Casimir inequalities for the spin-½ Heisenberg chain of corner-sharing pentagons

Each cell n ∈ ℤ has spins aₙ, bₙ, cₙ and dₙ of length ½ (ħ = 1), and

H = Σₙ [aₙ·bₙ + bₙ·dₙ + dₙ·aₙ₊₁ + aₙ·cₙ + cₙ·aₙ₊₁].

Bound the ground-state energy per cell, e, in exact rationals by adding angular momenta.

Bounds and percentage ranges are rounded outwards (lower ends down, upper ends up), but a fraction's decimal after ≈ is rounded to the nearest. The gap and percentages come from the printed bounds.

Averaged over n, let x = ⟨aₙ·bₙ + dₙ·aₙ₊₁⟩/2, y = ⟨bₙ·dₙ⟩ and z = ⟨aₙ·cₙ + cₙ·aₙ₊₁⟩/2, so that e = 2x + y + 2z. A block here is two groups of spins, with one coupling inside each and one between them. The pairs in a group of total length A add up to [A(A + 1) − Σs(s + 1)]/2, and groups of lengths A ≥ B have a scalar product in [−B(A + 1), AB]. A block's lowest level, averaged over its images under the lattice's symmetries, is a linear inequality on the means, and a linear program combines these.

Single bonds give x ≥ −3/4, y ≥ −3/4 and z ≥ −3/4, so e ≥ −3/2 − 3/4 − 3/2 = −15/4 = −3.75.

Blocks of three spins:
- a₂·(d₁ + b₂) ≥ −½×(1 + 1), so x ≥ −1/2 (the last optimum had −3/4).
- b₁·(a₁ + d₁) ≥ −½×(1 + 1), so x + y ≥ −1 (was −3/2).
- c₁·(a₁ + a₂) ≥ −½×(1 + 1), so z ≥ −1/2 (was −3/4).
Then e = x + (x + y) + 2z ≥ −1/2 − 1 − 1 = −5/2 = −2.5. An optimal point is x = −1/2, y = −1/2, z = −1/2.

Blocks of four spins:
- a₂·(c₁ + d₁ + c₂) ≥ −½×(3/2 + 1), so x + 2z ≥ −5/4 (was −3/2).
Then e = (x + y) + (x + 2z) ≥ −1 − 5/4 = −9/4 = −2.25. An optimal point is x = −1/4, y = −3/4, z = −1/2. Such blocks of five or six gain nothing in x, y and z alone.

Bring in the uncoupled p = ⟨bₙ·cₙ + cₙ·dₙ⟩/2 and q = ⟨aₙ·dₙ + bₙ·aₙ₊₁⟩/2, which must cancel in the end:
- With b₁ + c₁ + d₁ of length ½ or 3/2, (a₁ + a₂)·(b₁ + c₁ + d₁) + b₁·c₁ + b₁·d₁ + c₁·d₁ is at least −1 − 3/4 = −7/4 or −5/2 + 3/4 = −7/4, so 2x + y + 2z + 2p + 2q ≥ −7/4.
- (a₁ + b₁ + d₁)² ≥ 3/4 (spin ½ or more) puts its three pairs' sum at or above (3/4 − 3×3/4)/2, so x + y + q ≥ −3/4.
- (a₁ + b₁ + c₁)² ≥ 3/4 (spin ½ or more) puts its three pairs' sum at or above (3/4 − 3×3/4)/2, so x + z + p ≥ −3/4.
- With a₁ + c₁ of length 0 or 1, −2 d₁·(a₁ + c₁) + a₁·c₁ is at least 0 − 3/4 = −3/4 or −1 + 1/4 = −3/4, so z − 2p − 2q ≥ −3/4.
Then e = (1/3)(2x + y + 2z + 2p + 2q) + (2/3)(x + y + q) + (2/3)(x + z + p) + (2/3)(z − 2p − 2q) ≥ −7/12 − 1/2 − 1/2 − 1/2 = −25/12 ≈ −2.0833. An optimal point is x = −1/3, y = −7/12, z = −5/12, p = 0, q = 1/6.

Bring in the uncoupled r = ⟨aₙ·aₙ₊₁⟩, which must cancel in the end:
- (a₁ + b₁ + c₁ + d₁ + a₂)² ≥ 3/4 (spin ½ or more) puts its ten pairs' sum at or above (3/4 − 5×3/4)/2, so 2x + y + 2z + 2p + 2q + r ≥ −3/2.
- With a₁ + b₁ of length 0 or 1, −2 a₂·(a₁ + b₁) + a₁·b₁ is at least 0 − 3/4 = −3/4 or −1 + 1/4 = −3/4, so x − 2q − 2r ≥ −3/4.
- With b₁ + d₁ of length 0 or 1, −2 c₁·(b₁ + d₁) + b₁·d₁ is at least 0 − 3/4 = −3/4 or −1 + 1/4 = −3/4, so y − 4p ≥ −3/4.
Then e = (4/5)(2x + y + 2z + 2p + 2q + r) + (2/5)(x − 2q − 2r) + (1/5)(y − 4p) + (2/5)(z − 2p − 2q) ≥ −6/5 − 3/10 − 3/20 − 3/10 = −39/20 = −1.95. An optimal point is x = −3/20, y = −3/4, z = −9/20, p = 0, q = 3/20, r = 3/20.

All two-group blocks of up to six among seven consecutive spins (ordered a₁, b₁, c₁, d₁, a₂, …), with 15 unknowns, stay at −39/20. The uncoupled p, q and r were picked with hindsight, by trying subsets of the means in this program's certificate.

From above, take products of blocks in which two groups at full length are coupled to their least total spin. The projection theorem gives the moments, and a bond between blocks has their product. Periods of 1 and 2 cells were searched.
- Single spins, repeated every cell: point a₁, d₁ up and b₁, c₁ down. Then x = (−1/4 + 1/4)/2 = 0, y = −1/4 and z = −1/4, so e ≤ −3/4 = −0.75.
- Pairs, repeated every cell: couple a₁ with c₁ to a singlet, so that ⟨a₁·c₁⟩ = −3/4; likewise b₁ with d₁. Then x = 0, y = −3/4 and z = (−3/4 + 0)/2 = −3/8, so e ≤ −3/2 = −1.5.
- Up to five spins: nothing lower was found.

Numerically, locally translation-invariant density matrices on 11 spins certify e ≥ −1.790 (1 s for the best cluster tried), and a matrix-product state of bond dimension 32 certifies e ≤ −1.761 (1 s). The gap between the rational bounds −39/20 and −3/2 is 0.450, about 26% of |e| ≈ 1.761. By the numerical bounds, the rational lower bound's own error is 35 to 42% of that gap.

The matrix-product state has x = −0.136, y = −0.688, z = −0.400, p = −0.013, q = 0.109 and r = 0.124 (uncertified). Its excess over −39/20 is the sum of each inequality's slack times its multiplier:

inequality | slack | multiplier | product
2x + y + 2z + 2p + 2q + r ≥ −3/2 | 0.056 | 4/5 | 0.045
x − 2q − 2r ≥ −3/4 | 0.148 | 2/5 | 0.059
y − 4p ≥ −3/4 | 0.114 | 1/5 | 0.023
z − 2p − 2q ≥ −3/4 | 0.158 | 2/5 | 0.063

These products, from the rounded means, add up to 0.190.

With coupling J on the z bonds, e = 2x + y + 2Jz. Keep to coupled pairs. Other blocks then matter too:
- a₂·(c₁ + d₁ + b₂) ≥ −½×(3/2 + 1), so 2x + z ≥ −5/4.
- a₂·(c₁ + d₁ + b₂ + c₂) ≥ −½×(2 + 1), so x + z ≥ −3/4.

J | optimal x, y, z | e ≥
0 to 1/2 | −1/2, −1/2, −1/4 | −3/2 − (1/2)J
1/2 to 4 | −1/4, −3/4, −1/2 | −5/4 − J